Anticommutation bounds for the Γ model on an 11-site fragment of the honeycomb lattice

With Pauli matrices X, Y, Z on 11 sites, H is the sum of
YᵢZⱼ + ZᵢYⱼ on i–j = 1–2, 3–5, 6–7, 8–9, 10–11
XᵢZⱼ + ZᵢXⱼ on i–j = 2–3, 4–6, 8–10
XᵢYⱼ + YᵢXⱼ on i–j = 3–4, 5–8, 6–9
Bound its lowest eigenvalue E₀.

Bounds, including those on the stars' eigenvalues, are rounded outwards (lower ones down, upper ones up). Percentages come from the printed bounds.

The 22 terms alone give E₀ ≥ −22×1 = −22. If strings P anticommute in pairs, (Σ cP)² = Σ c². Split H into such groups, and add up their minima:
  Y₃Z₅ + X₂Z₃ + X₃Y₄ ≥ −√3
  Z₃Y₅ + Z₂X₃ + Y₃X₄ ≥ −√3
  Y₆Z₇ + X₄Z₆ + X₆Y₉ ≥ −√3
  Z₆Y₇ + Z₄X₆ + Y₆X₉ ≥ −√3
  Y₈Z₉ + Z₈X₁₀ + Y₅X₈ ≥ −√3
  Z₈Y₉ + X₈Z₁₀ + X₅Y₈ ≥ −√3
  the 4 terms left, one by one, ≥ −4
So E₀ ≥ −4×1 − 6×√3 ≥ −14.393.

Halving some terms between two groups does better:
  Y₁Z₂ + 0.5X₂Z₃ ≥ −√1.25
  Z₁Y₂ + 0.5Z₂X₃ ≥ −√1.25
  Y₃Z₅ + 0.5X₂Z₃ + X₃Y₄ ≥ −1.5
  Z₃Y₅ + 0.5Z₂X₃ + Y₃X₄ ≥ −1.5
  Y₆Z₇ + X₄Z₆ + X₆Y₉ ≥ −√3
  Z₆Y₇ + Z₄X₆ + Y₆X₉ ≥ −√3
  Y₈Z₉ + 0.5Z₈X₁₀ + Y₅X₈ ≥ −1.5
  Z₈Y₉ + 0.5X₈Z₁₀ + X₅Y₈ ≥ −1.5
  Y₁₀Z₁₁ + 0.5X₈Z₁₀ ≥ −√1.25
  Z₁₀Y₁₁ + 0.5Z₈X₁₀ ≥ −√1.25
So E₀ ≥ −4×√1.25 − 4×1.5 − 2×√3 ≥ −13.937.

Or split H into stars, each with half of each of one site's bonds. Their lowest eigenvalues are at least −1 for {1,7,11}, −1.367 for {2,4,5,9,10} and −1.708 for {3,6,8}, so E₀ ≥ −14.959.

From above, take a stabilizer state with Y₁Z₂ = Z₁Y₂ = Y₃Z₅ = Z₃Y₅ = Y₈Z₉ = Z₈Y₉ = Y₁₀Z₁₁ = Z₁₀Y₁₁ = X₄Z₆ = Z₄X₆ = −1. The other 12 terms average 0, as each anticommutes with one of these (Y₆Z₇ with X₄Z₆, Z₆Y₇ with Z₄X₆, X₂Z₃ with Y₁Z₂, Z₂X₃ with Z₁Y₂, X₈Z₁₀ with Y₈Z₉, Z₈X₁₀ with Y₈Z₉, X₃Y₄ with Y₃Z₅, Y₃X₄ with Z₃Y₅, …). So E₀ ≤ −10×1 = −10.

A Lanczos vector on 2048 states certifies E₀ ≤ −12.80770. Relative to that upper bound, the groups are 8.8% off, the stars 17% and the stabilizer state 22%. A moment bound minimizes ⟨H⟩ requiring only ⟨O†O⟩ ≥ 0, for O in the span of 1 and:
  the 33 single Paulis (495 moments after symmetry, 0.1 s): no gain over −22
  the 22 terms, knowing only which anticommute (Lovász): E₀ ≥ −13.917, 8.7% off
  the terms, with their true products (211 moments): E₀ ≥ −13.917, 8.7% off
  + all strings on a site or bond (3816 moments, 14 s): E₀ ≥ −13.289, 3.8% off

Uncertified means of each type of term:
term | Lovász | last relaxation | a ground state
YZ | −0.746 | −0.738 | −0.735
ZY | −0.746 | −0.713 | −0.730
XZ | −0.448 | −0.439 | −0.399
ZX | −0.448 | −0.421 | −0.358
XY | −0.628 | −0.566 | −0.515
YX | −0.628 | −0.585 | −0.555